Delsarte–Yudin bounds for 54 particles on the sphere S² with the Riesz repulsion 1/r²

N = 54 classical particles lie on the unit sphere in ℝ³, and r is the chord between two. The energy E sums 1/r² over all 1431 pairs, and E₀ is its minimum.

Bounds are rounded outwards (lower ones down, upper ones up) after allowing for numerical error, which can move even a round value. Gaps come from the printed bounds, and shares of the gap are rounded so that they add up.

With t = x·y = 1 − r²/2, a pair has f(t) = 1/(2 − 2t). The zonal polynomials of S² are P₁ = t, P₂ = (3t² − 1)/2, P₃ = (5t³ − 3t)/2, P₄ = (35t⁴ − 30t² + 3)/8, P₅ = (63t⁵ − 70t³ + 15t)/8, P₆ = (231t⁶ − 315t⁴ + 105t² − 5)/16, … By the addition theorem, each structure factor S_k = 1 + (1/27) Σ_pairs P_k(t) is a sum of squares. For h = Σ c_k P_k,
E = 1458 c₀ − 27 h(1) + Σ_pairs (f − h) + 27 Σ_(k≥1) c_k S_k,
so E₀ ≥ 1458 c₀ − 27 h(1) if h ≤ f and c₁, c₂, … ≥ 0.

Where should h touch f? The uniform moments are ⟨t^j⟩ = 0, 1/3, 0, 1/5, 0, 1/7, 0, 1/9, 0, … If S₁ to S_m vanished, a particle's 53 partners would have Σ t^j = 54⟨t^j⟩ − 1 = −1, 17, −1, 49/5, −1, 47/7, −1, 5, −1, … up to j = m. Rule m, the Gauss or Radau quadrature for these sums, puts w partners at each root t of a polynomial. As f's derivatives are nonnegative, its Hermite interpolant there is an h ≤ f. Each has c_k ≥ 0, and proves E₀ ≥ 27 Σ w f. The last column is the rule's own 1 + Σ w P_(m+1)(t), which no real configuration can make negative. The table skips some m, and its entries are calculated from the unrounded t and w.
m | polynomial | t (w) | f(t) | lower bound | S_(m+1)
1 | 53t + 1 | −0.019 (53) | 0.4907 | 702 | −25
2 | (t + 1)(13t − 4) | −1 (13.24), 4/13 (39.76) | 0.2500, 0.7222 | 864 | −28
3 | 25t² + t − 8 | −0.586 (26.45), 0.546 (26.55) | 0.3153, 1.101 | 1014 | −19
4 | (t + 1)(20t² − 7t − 4) | −1 (5.87), −0.305 (27.08), 0.655 (20.05) | 0.2500, 0.3831, 1.450 | 1104 | −20
5 | 75t³ + 5t² − 43t − 1 | −0.780 (14.65), −0.023 (23.46), 0.736 (14.89) | 0.2809, 0.4887, 1.897 | 1183 | −15
7 | 665t⁴ + 70t³ − 540t² − 30t + 51 | −0.865 (9.12), −0.359 (17.11), 0.303 (17.17), 0.816 (9.6) | 0.2681, 0.3679, 0.7169, 2.721 | 1273.7 | −12
9 | 609t⁵ + 105t⁴ − 630t³ − 70t² + 125t + 5 | −0.910 (6.14), −0.557 (12.41), −0.039 (14.79), 0.482 (12.62), 0.852 (7.04) | 0.2618, 0.3211, 0.4810, 0.9647, 3.388 | 1315.7 | −8.9
11 | 693t⁶ + 231t⁵ − 840t⁴ − 210t³ + 245t² + 35t − 10 | −0.938 (4.26), −0.688 (9), −0.295 (11.79), 0.154 (12.06), 0.568 (9.9), 0.866 (5.99) | 0.2580, 0.2963, 0.3860, 0.5911, 1.156, 3.729 | 1329.29 | −3.7
12 | (t + 1)(429t⁶ + 33t⁵ − 495t⁴ − 30t³ + 135t² + 5t − 5) | −1 (0.92), −0.877 (5.46), −0.606 (8.98), −0.230 (11.07), 0.190 (11.26), 0.579 (9.43), 0.867 (5.88) | 0.2500, 0.2663, 0.3113, 0.4066, 0.6173, 1.188, 3.766 | 1330.37 | 2.3
At m = 13, the rule has a root outside (−1, 1). Rule 12 has S₁₄ = 14, S₁₅ = −2.6, S₁₆ = −3.3, S₁₇ = 0.58, S₁₈ = 0.14.

For an explicit h of degree 5, round the nodes to −0.8, −0.8, 0, 0, 0.7, 0.7 (doubled where h is tangent). Calculated unrounded and shown to 4 decimals, f's divided differences are
order 0: 0.2778, 0.2778, 0.5, 0.5, 1.6667, 1.6667
order 1: 0.1543, 0.2778, 0.5, 1.6667, 5.5556
order 2: 0.1543, 0.2778, 1.6667, 5.5556
order 3: 0.1543, 0.9259, 5.5556
order 4: 0.5144, 3.0864
order 5: 1.7147
h = 0.2778 + 0.1543(t + 0.8) + 0.1543(t + 0.8)² + 0.1543(t + 0.8)²t + 0.5144(t + 0.8)²t² + 1.7147(t + 0.8)²t²(t − 0.7)
= 0.5 + 0.5t − 0.0377t² + 0.1543t³ + 2.0576t⁴ + 1.7147t⁵
= 0.8989 + 1.3275 P₁ + 1.1506 P₂ + 0.8238 P₃ + 0.4703 P₄ + 0.2177 P₅.
Here f − h = (t + 0.8)²t²(t − 0.7)² f⁽⁶⁾(ξ)/720 ≥ 0, h(1) = 4.889 and E₀ ≥ 1178.

Rule 12 violates S₁₅ ≥ 0. Linear programs go further, with h ≤ f proved in interval arithmetic.
degree | k > 12 held at S_k ≈ 0 | nearest shells t (w) with w ≥ 0.01, uncertified | lower bound | next S_k ≤ −0.002 (k ≤ 34) | seconds
15 | 15 | 0.192 (11.19), 0.58 (9.41), 0.867 (5.87) | 1330.40 | S₁₆ = −5.9 | 0.06
16 | 15, 16 | 0.204 (10.71), 0.582 (9.29), 0.867 (5.86) | 1330.53 | S₁₇ = −5.6 | 0.07
17 | 15, 16, 17 | 0.23 (9.24), 0.585 (9.1), 0.868 (5.84) | 1330.69 | S₁₈ = −6.2 | 0.06
18 | 15, 16, 17, 18 | 0.298 (5.56), 0.591 (8.72), 0.868 (5.81) | 1330.87 | S₁₉ = −5.7 | 0.07
34 | 15, 16, 17, 18, 19, 20, 21, 22, 25, 26, 30, 32, 33, 34 | 0.511 (5.18), 0.628 (5), 0.869 (5.71) | 1331.32 | – | 0.1

The best of 1000 numerical descents has, numerically, the point group C2, 27 kinds of site and the Delaunay coordinations 5 (×12), 6 (×42), with t from −1 to 0.890. Its verified energy gives 1331.32 ≤ E₀ ≤ 1334.09. Relative to the upper bound, the gap is 47% at degree 1, 35% at 2, 24% at 3, 17% at 4, 11% at 5, 4.5% at 7, 1.4% at 9, 0.36% at 11, 0.28% at 12, 0.28% at 15, 0.27% at 16, 0.25% at 17, 0.24% at 18 and 0.21% at 34.

Of the remaining gap of 2.77, Σ (f − h) supplies 46.0% (all shares are uncertified, and from unrounded values). Here the trial's pairs are assigned to the relaxed optimum's nearest shell in t, for the first 7 of 14:
r | partners, relaxed | partners, trial | share of gap
0.512 | 5.71 | 5.78 | 42.6%
0.863 | 5.00 | 5.04 | 2.6%
0.989 | 5.18 | 5.41 | 0.5%
1.260 | 8.16 | 7.85 | 0.3%
1.398 | 4.29 | 4.3 | under 0.1%
1.553 | 2.42 | 3.44 | under 0.1%
1.600 | 6.43 | 5.44 | under 0.1%
The S_k supply 54.0%, with 18.8% from those that the next table leaves out. Forbidding P_k at degree 34 adds the last column to the relative gap. A 0 means zero within the solvers' tolerance.
k | c_k | relaxed S_k | trial S_k | share of gap | loss
1 | 2.01 | 0 | 5.3×10⁻⁹ | under 0.1% | 67%
2 | 2.18 | 0 | 0.00012 | 0.3% | 43%
9 | 0.291 | 0 | 0.030 | 8.6% | 2.0%
10 | 0.150 | 0 | 0.026 | 3.8% | 0.99%
11 | 0.0621 | 0 | 0.085 | 5.2% | 0.40%
12 | 0.0165 | 0 | 0.55 | 8.9% | 0.036%
13 | 0 | 5.8 | 6.0 | 0% | 0
14 | 0 | 5.9 | 3.6 | 0% | 0
15 | 0.00631 | 0 | 0.50 | 3.1% | 0.029%
16 | 0.0123 | 0 | 0.44 | 5.3% | 0.038%

No slack term can exceed the gap, so a ground state has every r ≥ 0.3 (by interval bounds on the last f − h; the trial's least is 0.469) and S₁ ≤ 2.77/(27c₁) ≤ 0.052, or |Σx| ≤ 1.7.